Three electrons on a ring with a barrier

Three electrons (ħ = m = 1) move in the continuum on a ring of circumference 10, with −5 ≤ x ≤ 5, in the potential v(x) = 0.5χ[−0.5, 0.5], where χ is 1 on its interval and 0 elsewhere. They have the softened Coulomb repulsion w(r) = 0.5/√(r² + 1) along the chord r = (10/π)|sin(πΔx/10)|. E is the lowest doublet without flux. What does a flux Φ of half a quantum do?

Bounds, including those on w and one-electron levels, are rounded outwards (lower ones down, upper ones up). Tabulated gaps come from the printed numbers.

The lowest one-electron levels are:
Φ | orbital | free wavenumber | energy to first order in v | certified at least
0 | 1 | 0 | 0 + 0.050 | 0.028
0 | 2, 3 | ±(1/5)π | 0.197 + 0.050 ± 0.047 | 0.200, 0.286
0 | 4, 5 | ±(2/5)π | 0.790 + 0.050 ± 0.038 | 0.800, 0.884
½ | 1, 2 | ±(1/10)π | 0.049 + 0.050 ± 0.049 | 0.050, 0.119
½ | 3, 4 | ±(3/10)π | 0.444 + 0.050 ± 0.043 | 0.450, 0.539
Dropping w gives E ≥ 2 × 0.028 + 0.200 = 0.256, and w ≥ w(10/π) ≥ 0.149 for each of three pairs raises that to 0.703.

A preliminary trial state gives E ≤ 0.94. Bazley's inequality w ≥ P[P(w + c)⁻¹P]⁻¹P − c holds for any projection P and shift c > 0. If P keeps the orbital products with energy under the cutoff 0.94 + 3c, all others stay at or above 0.94, and a finite matrix gives the bound. Projected singly, the pairs in the orbitals (1,1,2), even or odd under exchange, would trade means for harmonic means:
pair | number | ⟨w⟩ | 1/⟨1/(w + 0.05)⟩ − 0.05
(1,1) even | 1 | 0.264 | 0.230
(1,2) odd | 1.5 | 0.252 − 0.072 ≈ 0.180 | 0.174
(1,2) even | 0.5 | 0.252 + 0.072 ≈ 0.324 | 0.291
First order is about 0.256 + 0.264 + 1.5 × 0.180 + 0.5 × 0.324 ≈ 0.952. The cutoff 1.09 keeps twelve doublets and gives 0.911. The best trial state's main configurations in the first eight orbitals have these uncertified weights.
orbitals | energy | in that matrix's lowest state | in the best trial state
(1,1,2) | 2 × 0.028 + 0.200 = 0.256 | 0.9719 | 0.9602
(1,2,3) | 0.028 + 0.200 + 0.286 = 0.514 | 0.0162 | 0.0188
(2,3,3) | 0.200 + 2 × 0.286 = 0.772 | 0.0105 | 0.0115
(1,2,5) | 0.028 + 0.200 + 0.884 = 1.112 | left out | 0.0034
(1,3,4) | 0.028 + 0.286 + 0.800 = 1.114 | left out | 0.0033
(1,1,4) | 2 × 0.028 + 0.800 = 0.856 | 0.0014 | 0.0017
(2,4,4) | 0.200 + 2 × 0.800 = 1.800 | left out | 0.0003
all others | – | under 0.0005 | 0.0008

Rayleigh–Ritz gives upper bounds, and gaps are relative to w's effect, 0.674.
c | cutoff | states | lower | upper | gap | time
0.05 | 1.09 | 12 | 0.911 | 0.939 | 4.2% | 40 ms
0.3 | 1.84 | 31 | 0.9281 | 0.9313 | 0.47% | 50 ms
0.7 | 3.04 | 82 | 0.92996 | 0.93043 | 0.070% | 60 ms
2 | 6.94 | 279 | 0.930294 | 0.930323 | 0.0043% | 0.12 s
5 | 15.94 | 984 | 0.9303127 | 0.9303163 | 0.00053% | 0.90 s
So 0.9303127 ≤ E ≤ 0.9303163. Even without w, the enclosures of the orbital energies would leave a gap of 2.2×10⁻⁶. The trial state has ⟨Σw⟩ ≈ 0.654 and largest natural occupations 1.960, 0.996, 0.036, 0.004.

The same method encloses the other states.
state | bound without w | main orbitals and weight | lower | upper | minus E
lowest quartet at Φ = 0 | 0.514 | (1,2,3), over 99% | 1.0956208 | 1.0956262 | [0.1653045, 0.1653135]
lowest doublet at Φ = ½ | 0.219 | (1,1,2), 96% | 0.894778 | 0.894790 | [−0.0355383, −0.0355227]
lowest quartet at Φ = ½ | 0.619 | (1,2,3), over 99% | 1.1988708 | 1.1988748 | [0.2685545, 0.2685621]
The flux lowers the ground state by between 0.0355227 and 0.0355383. The ground state is a doublet at both fluxes.

Other repulsions give:
w | ground state at Φ = 0 | at Φ = ½ | shift
0.05/√(r² + 1) | doublet [0.32645, 0.32647] | doublet [0.28946, 0.28948] | [−0.03701, −0.03697]
0.125/√(r² + 1) | doublet [0.42949, 0.42950] | doublet [0.39282, 0.39283] | [−0.03668, −0.03666]
0.25/√(r² + 1) | doublet [0.59892, 0.59894] | doublet [0.56273, 0.56275] | [−0.03621, −0.03617]
0.75/√(r² + 1) | doublet [1.25321, 1.25322] | doublet [1.21789, 1.21791] | [−0.03533, −0.03530]